Conserved strings in an Ising–XXZ model on a triangle with a tail

Each site has a spin ½ with Pauli matrices X, Y, Z, and a string is a product of these. Find the lowest eigenvalue E₀, and the next, of
  (a) H = 3Z₁Z₂ + Z₁Z₃ + Z₂Z₃ + Z₃Z₄ + X₁X₃ + Y₁Y₃
  (b) H = −3Z₁Z₂ − 3Z₁Z₃ − 3Z₂Z₃ − 3Z₃Z₄ + 4X₃X₄ + 4Y₃Y₄ + 4X₁X₂ + 4Y₁Y₂
  (c) H = 2Z₁Z₂ + Z₁Z₃ + Z₂Z₃ + 3Z₃Z₄ + 4X₁X₂ + 4Y₁Y₂ + 2X₃X₄ + 2Y₃Y₄
  (d) H = Z₁Z₂ + 2Z₁Z₃ + 2Z₂Z₃ + 4Z₃Z₄ + 2X₁X₂ + 2Y₁Y₂ + 2X₃X₄ + 2Y₃Y₄

Lower bounds are rounded down. Percentages come from the rounded numbers as printed.

(a) A sum Σ aP of mutually anticommuting strings squares to Σ a², so it is at least −√(Σ a²). Splitting the terms into such groups,
  3Z₁Z₂ + X₁X₃ ≥ −√(9 + 1) = −√10
  Y₁Y₃ + Z₃Z₄ ≥ −√(1 + 1) = −√2
  Z₁Z₃ + Z₂Z₃ ≥ −2 (term by term)
and E₀ ≥ −2 − √2 − √10 ≥ −6.5765.

The independent strings q₁ = Z₁Z₃ and q₂ = Z₁Z₂Z₃Z₄ commute with each other and with every term, so each can be set to ±1. Since Z₂Z₃ = q₁·Z₁Z₂, Z₃Z₄ = q₂·Z₁Z₂, Y₁Y₃ = −q₁·X₁X₃, Z₁Z₃ = q₁,
  H = q₁ + (3 + q₁ + q₂)Z₁Z₂ + (1 − q₁)X₁X₃.
Here Z₁Z₂ and X₁X₃ anticommute. In a sector their sum is traceless, and gives a square root with either sign.

Each row is a sector. Its lowest level is the constant, if any, minus the length of each vector of coefficients.
q₁ q₂ | constant | coefficients of Z₁Z₂, X₁X₃ | lowest level
+ + | 1 | (5, 0) | −4
+ − | 1 | (3, 0) | −2
− + | −1 | (3, 2) | −1 − √13 ≈ −4.606
− − | −1 | (1, 2) | −1 − √5 ≈ −3.236

Each choice of the q's and of the roots' signs holds two states. So E₀ = −1 − √13 ≈ −4.6056, with two states. The next level is −4, and the gap is −3 + √13 ≈ 0.6056. The first bound was 43% too low.

(b) Grouping the terms,
  −3Z₁Z₃ + 4X₃X₄ ≥ −√(9 + 16) = −5
  −3Z₂Z₃ + 4Y₃Y₄ ≥ −√(9 + 16) = −5
  4X₁X₂ − 3Z₁Z₂ + 4Y₁Y₂ − 3Z₃Z₄ ≥ −14 (term by term)
and E₀ ≥ −24.

The independent strings q₁ = Z₁Z₂, q₂ = Z₃Z₄ and q₃ = X₁X₂X₃X₄ commute with each other and with every term, so each can be set to ±1. Since Z₂Z₃ = q₁·Z₁Z₃, Y₃Y₄ = −q₂·X₃X₄, X₁X₂ = q₃·X₃X₄, Y₁Y₂ = −q₁q₃·X₃X₄, Z₁Z₂ = q₁, Z₃Z₄ = q₂,
  H = −3q₁ − 3q₂ + (−3 − 3q₁)Z₁Z₃ + (4 − 4q₂ + 4q₃ − 4q₁q₃)X₃X₄.
Here Z₁Z₃ and X₃X₄ anticommute. In a sector their sum is traceless, and gives a square root with either sign.

q₁ q₂ q₃ | constant | coefficients of Z₁Z₃, X₃X₄ | lowest level
+ + + | −6 | (−6, 0) | −12
+ + − | −6 | (−6, 0) | −12
+ − + | 0 | (−6, 8) | −10
+ − − | 0 | (−6, 8) | −10
− + + | 0 | (0, 8) | −8
− + − | 0 | (0, −8) | −8
− − + | 6 | (0, 16) | −10
− − − | 6 | (0, 0) | 6

Each choice of the q's and of the roots' signs holds one state. So E₀ = −12, with two states. The next level is −10, and the gap is 2. The first bound was 100% too low.

(c) Grouping the terms,
  4X₁X₂ + Z₁Z₃ ≥ −√(16 + 1) = −√17
  4Y₁Y₂ + Z₂Z₃ ≥ −√(16 + 1) = −√17
  2Z₁Z₂ + 2X₃X₄ + 3Z₃Z₄ + 2Y₃Y₄ ≥ −9 (term by term)
and E₀ ≥ −9 − 2√17 ≥ −17.2463.

Since Z₂Z₃ = q₁·Z₁Z₃, Y₁Y₂ = −q₁·X₁X₂, X₃X₄ = q₃·X₁X₂, Y₃Y₄ = −q₂q₃·X₁X₂, Z₁Z₂ = q₁, Z₃Z₄ = q₂,
  H = 2q₁ + 3q₂ + (1 + q₁)Z₁Z₃ + (4 − 4q₁ + 2q₃ − 2q₂q₃)X₁X₂.
Here Z₁Z₃ and X₁X₂ anticommute. In a sector their sum is traceless, and gives a square root with either sign.

q₁ q₂ q₃ | constant | coefficients of Z₁Z₃, X₁X₂ | lowest level
+ + + | 5 | (2, 0) | 3
+ + − | 5 | (2, 0) | 3
+ − + | −1 | (2, 4) | −1 − 2√5 ≈ −5.472
+ − − | −1 | (2, −4) | −1 − 2√5 ≈ −5.472
− + + | 1 | (0, 8) | −7
− + − | 1 | (0, 8) | −7
− − + | −5 | (0, 12) | −17
− − − | −5 | (0, 4) | −9

Each choice of the q's and of the roots' signs holds one state. So E₀ = −17, with one state. The next level is −9, and the gap is 8. The first bound was 1.4% too low.

(d) Grouping the terms,
  2Z₁Z₃ + 2X₃X₄ ≥ −√(4 + 4) = −2√2
  2Z₂Z₃ + 2Y₃Y₄ ≥ −√(4 + 4) = −2√2
  2X₁X₂ + Z₁Z₂ + 2Y₁Y₂ + 4Z₃Z₄ ≥ −9 (term by term)
and E₀ ≥ −9 − 4√2 ≥ −14.6569.

As before,
  H = q₁ + 4q₂ + (2 + 2q₁)Z₁Z₃ + (2 − 2q₁ + 2q₃ − 2q₂q₃)X₁X₂.

q₁ q₂ q₃ | constant | coefficients of Z₁Z₃, X₁X₂ | lowest level
+ + + | 5 | (4, 0) | 1
+ + − | 5 | (4, 0) | 1
+ − + | −3 | (4, 4) | −3 − 4√2 ≈ −8.657
+ − − | −3 | (4, −4) | −3 − 4√2 ≈ −8.657
− + + | 3 | (0, 4) | −1
− + − | 3 | (0, 4) | −1
− − + | −5 | (0, 8) | −13
− − − | −5 | (0, 0) | −5

Each choice of the q's and of the roots' signs holds one state. So E₀ = −13, with one state. The next level is −3 − 4√2, and the gap is 10 − 4√2 ≈ 4.3431. The first bound was 13% too low.